A ground-state bootstrap for a spin-½ chain with XXZ, ZZ and Z terms

Each site n ∈ ℤ has a spin ½, with Pauli matrices Xₙ, Yₙ, Zₙ, and

H = Σₙ [−XₙXₙ₊₁Zₙ₊₂ − 0.5 ZₙZₙ₊₁ + Zₙ].

Without a trial state, bound ⟨Zₙ⟩ and the energy per site, e, in every translation-invariant ground state.

Bounds are rounded outwards (lower ones down, upper ones up). Widths and percentages come from the printed bounds.

A ground state is stationary and no local operator A can lower its energy, so ⟨[H, A]⟩ = 0 and ⟨A†[H, A]⟩ ≥ 0. Here

[H, Xₙ] = 2i(Yₙ − 0.5Zₙ₋₁Yₙ − 0.5YₙZₙ₊₁ − Xₙ₋₂Xₙ₋₁Yₙ),
[H, Yₙ] = 2i(−Xₙ + 0.5Zₙ₋₁Xₙ + 0.5XₙZₙ₊₁ + Xₙ₋₂Xₙ₋₁Xₙ − Xₙ₋₁ZₙZₙ₊₁ − ZₙXₙ₊₁Zₙ₊₂),
[H, Zₙ] = 2i(Xₙ₋₁YₙZₙ₊₁ + YₙXₙ₊₁Zₙ₊₂).

A semidefinite program over locally translation-invariant density matrices on four spins gives only ⟨Zₙ⟩ ≥ −1. Each line adds one equation, or the real part of one inequality, rescaled and with its strings translated to the origin. It was picked for its gain and brevity, from up to 12 violated ones tried at that step. Its value at the previous optimum and the program's new bound follow. Any last steps that gained almost nothing are left out.
- A = Z₁Y₂X₃: ⟨X₁X₂ − 2Y₁Z₂Y₃ − 2Z₁X₂X₃ + 2Z₁Y₂Y₃ − 2Z₁Z₂Z₄ − Z₁Y₂Y₃Z₄⟩ = 0 (was 2.00), and now ⟨Zₙ⟩ ≥ −0.933.
- A = Y₁X₂: ⟨2X₁X₂ − 2Y₁Y₂ + 2Z₁Z₃ + Y₁Y₂Z₃ − Z₁X₂X₃ − 2X₁X₂X₃X₄⟩ = 0 (was 0.36), and now ⟨Zₙ⟩ ≥ −0.926.

Starting afresh from ⟨Zₙ⟩ ≤ 1:
- A = X₁X₂ − 2iY₁X₂ − Y₁Y₂: ⟨6Z₁ − 2X₁X₂ + Z₁Z₂ − Z₁Z₃ − 6X₁X₂Z₃ − 2Z₁Z₂Z₃ − X₁X₂Z₄ − 2X₁X₂Z₃Z₄⟩ ≤ −4 (was 4.00), and now ⟨Zₙ⟩ ≤ 0.297.
- A = Z₁Y₂X₃: ⟨X₁X₂ − 2Y₁Z₂Y₃ − 2Z₁X₂X₃ + 2Z₁Y₂Y₃ − 2Z₁Z₂Z₄ − Z₁Y₂Y₃Z₄⟩ = 0 (was −1.78), and now ⟨Zₙ⟩ ≤ 0.260.
- A = Y₂ − 2iZ₁X₂ − 2Z₁Y₂: ⟨Z₁ + 13Z₁Z₂ − 2Z₁Z₃ + 11X₁X₂Z₃ + 4Y₁Y₂Z₃ − 2Z₁Z₂Z₃ − 4Z₁X₂X₃Z₄⟩ ≥ 10 (was 6.92), and now ⟨Zₙ⟩ ≤ 0.222.
- A = Y₁X₂: ⟨2X₁X₂ − 2Y₁Y₂ + 2Z₁Z₃ + Y₁Y₂Z₃ − Z₁X₂X₃ − 2X₁X₂X₃X₄⟩ = 0 (was 0.28), and now ⟨Zₙ⟩ ≤ 0.215.

Starting afresh from e ≤ 1.040:
- A = X₁X₂ − iY₁X₂: ⟨3Z₁ − 2X₁X₂ − 4X₁X₂Z₃ − Z₁Z₂Z₃⟩ ≤ −2 (was 4.58), and now e ≤ 0.201.
- A = Y₂ − 2iZ₁X₂ − 2Z₁Y₂: ⟨Z₁ + 13Z₁Z₂ − 2Z₁Z₃ + 11X₁X₂Z₃ + 4Y₁Y₂Z₃ − 2Z₁Z₂Z₃ − 4Z₁X₂X₃Z₄⟩ ≥ 10 (was −5.99), and now e ≤ −0.279.
- A = X₁X₂ − 2iY₁X₂ − Y₁Y₂: ⟨6Z₁ − 2X₁X₂ + Z₁Z₂ − Z₁Z₃ − 6X₁X₂Z₃ − 2Z₁Z₂Z₃ − X₁X₂Z₄ − 2X₁X₂Z₃Z₄⟩ ≤ −4 (was −2.52), and now e ≤ −0.574.

The state may be averaged over complex conjugation and over the Pauli strings that commute with H, which settles many equations. With the remaining ones that fit the window (for single strings A within it), and the inequalities of all A on k adjacent spins, the bounds are as follows. Widths are those of e, relative to the estimate |e| ≈ 1.64861 from the trial state below.

spins | k | equations | ⟨Zₙ⟩ | e | width / |e| | time
3 | 1 | 0 | −1 to 1 | −1.716 to 0.501 | 134% | 0.09 s
4 | 2 | 3 | −0.926 to −0.116 | −1.662 to −1.002 | 40% | 0.1 s
5 | 3 | 14 | −0.9208 to −0.9158 | −1.6487 to −1.6445 | 0.25% | 0.7 s
6 | 3 | 61 | −0.9204 to −0.9170 | −1.6487 to −1.6450 | 0.22% | 9 s

A matrix-product state of bond dimension 16 has ⟨Zₙ⟩ = −0.9200 and proves e ≤ −1.64861. On six spins:

conditions | ⟨Zₙ⟩
equations only | −0.9204 to 0.751
equations, k = 1 | −0.9204 to 0.488
equations, k = 2 | −0.9204 to −0.771
equations, k = 3 | −0.9204 to −0.9170
e ≤ −1.64861 only | −0.9219 to −0.9178
equations, k = 3, e ≤ −1.64861 | −0.92001 to −0.91988

Without a trial state, the best bounds are −0.9204 ≤ ⟨Zₙ⟩ ≤ −0.9170 and −1.6487 ≤ e ≤ −1.6450. They come from the first table's row for six spins. The programs' certificates are not printed.